Contact forces on a line: energy bounds for AAABC with masses 1 : 1 : 2

Particles on a continuous line, at zero total momentum, have H = Σpᵢ²/2mᵢ − Σgᵢⱼ δ(xᵢ − xⱼ), with ħ = 1, masses m_A = 1, m_B = 1 and m_C = 2, and couplings g_AA = 1, g_AB = 3, g_AC = 3 and g_BC = 1. Like particles are bosons. Bound the bottom E of the spectrum of AAABC, and test its stability.

Bounds given as decimals are rounded outwards (lower ones down, upper ones up), and decimal values of ε down. Percentages come from the printed numbers.

Pairs. If the kinetic energy is shared out as Σaᵢⱼpᵢⱼ², with pᵢⱼ conjugate to xᵢ − xⱼ, each attractive pair contributes at least −g²/4a. With μ the reduced mass, the naive a = 1/(8μ) drops the pairs' overall motion, and Hall and Post's a = (mᵢ + mⱼ)/(2μΣm) does not. Their optimized version also mixes spectators' momenta into each pᵢⱼ (particles are numbered alphabetically). Percentages are gaps to the best upper bound, relative to its size.
The attractive pairs AA, AB, AC and BC get a = (1/4, 1/4, 3/16, 3/16) and E ≥ 3 × (−1) + 3 × (−9) + 3 × (−12) − 4/3 = −202/3 (134%), or a = (1/3, 1/3, 3/8, 3/8) and E ≥ 3 × (−3/4) + 3 × (−27/4) + 3 × (−6) − 2/3 = −247/6 (43%). With p₁₂ = (p₁ − p₂)/2, p₁₄ = (p₁ − p₄)/2 − (7/120)(p₂ + p₃) + (1/60)p₅, p₁₅ = (p₁ − p₅)/2 − (19/96)(p₂ + p₃) − (5/48)p₄ and p₄₅ = (p₄ − p₅)/2 − (3/25)(p₁ + p₂ + p₃), the shares can be a = (0.1756, 0.4944, 0.4395, 0.1474), rounded down, and E ≥ −34.98 (21%).

Orderings. Cut space into the orderings of the particles, and split each contact's g into shares y and y′ for the two orderings that meet there. In one ordering, give the particles numbers u that step up by y from left to right. Completing the squares |∂ᵢΨ + 2mᵢuᵢΨ|², with Σmu shifted to 0, absorbs those shares and leaves the energy ε = −2[Σmu² − (Σmu)²/Σm], so E ≥ min ε. One choice is y = g/2. Another is Barta's, 2mᵢuᵢ = −∂ᵢ ln ψ for ψ = exp(−Σκᵢⱼ|xᵢ − xⱼ|) with κ = μg, and then ε is ψ's local energy. Mirror images are counted together.
Here κ = 1/2 (AA), 3/2 (AB), 2 (AC) and 2/3 (BC).
ordering | ε for y = g/2 | 2mu from ψ | its ε
AAABC | −53/3 | −9/2, −7/2, −5/2, 23/6, 20/3 | −227/6
AAACB | −185/12 | −9/2, −7/2, −5/2, 16/3, 31/6 | −239/6
AABAC | −143/3 | −9/2, −7/2, 5/6, 1/2, 20/3 | −167/6
AABCA | −257/12 | −9/2, −7/2, 5/6, 8/3, 9/2 | −57/2
AACAB | −104/3 | −9/2, −7/2, 4/3, 3/2, 31/6 | −187/6
AACBA | −62/3 | −9/2, −7/2, 4/3, 13/6, 9/2 | −175/6
ABAAC | −39 | −9/2, −13/6, −1/2, 1/2, 20/3 | −143/6
ABACA | −195/4 | −9/2, −13/6, −1/2, 8/3, 9/2 | −49/2
ACAAB | −377/12 | −9/2, −8/3, 1/2, 3/2, 31/6 | −53/2
BAAAC | −71/3 | −31/6, −3/2, −1/2, 1/2, 20/3 | −155/6
Halving is limited by ABACA, where u = (0, 3/2, 3, 9/2, 6) and E ≥ −2[351/4 − (39/2)²/6] = −195/4 (69%). Barta's choice is limited by AAACB, and gives E ≥ −239/6 (38%).

Best shares. Maximizing min ε, with y + y′ ≥ g at each contact, is a convex problem, whose solution is rounded here. The last column compares its multipliers with the orderings' probabilities in the best one-term trial state, each rounded so that they add up to 1.
ordering | y | ε | probability
AAABC | 0.5, 0.5, 2.556, −0.006 | −28.95 | 0.068 / 0.060
AAACB | 0.5, 0.5, 2.142, 1.006 | −28.95 | 0.095 / 0.080
AABAC | 0.5, 1.77, 0.444, 1.286 | −28.94 | 0.078 / 0.079
AABCA | 0.5, 2.039, 0.338, 1.714 | −28.95 | 0.116 / 0.117
AACAB | 0.5, 1.762, 0.858, 1.513 | −28.95 | 0.122 / 0.115
AACBA | 0.5, 1.954, 0.662, 1.487 | −28.95 | 0.126 / 0.127
ABAAC | 1.08, 1.23, 0.5, 1.435 | −28.95 | 0.081 / 0.090
ABACA | 1.258, 0.961, 1.046, 1.565 | −28.94 | 0.124 / 0.132
ACAAB | 1.425, 1.238, 0.5, 1.742 | −28.96 | 0.116 / 0.119
BAAAC | 1.92, 0.5, 0.5, 1.575 | −28.94 | 0.074 / 0.081
So E ≥ −28.96, and with six decimals in y, E ≥ −28.95 (0.45%, 0.09 s).

Upper bounds. The state exp(−Σ c × gap between neighbours) is continuous if each rate c depends only on the two groups that the gap separates, and an ordering then has weight Π1/c, as does its mirror image.
Barta's ψ has c = 9/2 (A|AABC), 31/6 (B|AAAC), 20/3 (C|AAAB), 8 (AA|ABC), 20/3 (AB|AAC), 43/6 (AC|AAB) and 21/2 (BC|AAA), and the weighted mean of its ε gives E ≤ −28.64. Rates (4.6, 5.1, 6.8, 7.8, 6.9, 7.5, 9.9) give −28.76, and a sum of six such terms gives −28.82 (8.4 s).

Result. The same method bounds the fragments, whose energies are the break-up thresholds. For the whole cluster, −28.95 ≤ E ≤ −28.82. The thresholds obey E(AABC) ≥ −16.53, E(AAAC) ≥ −13.43, E(AAAB) ≥ −10.92 and E(AAC) + E(AB) ≥ −9.65, and the rest are no lower than the last, so AAABC is stable by at least 12.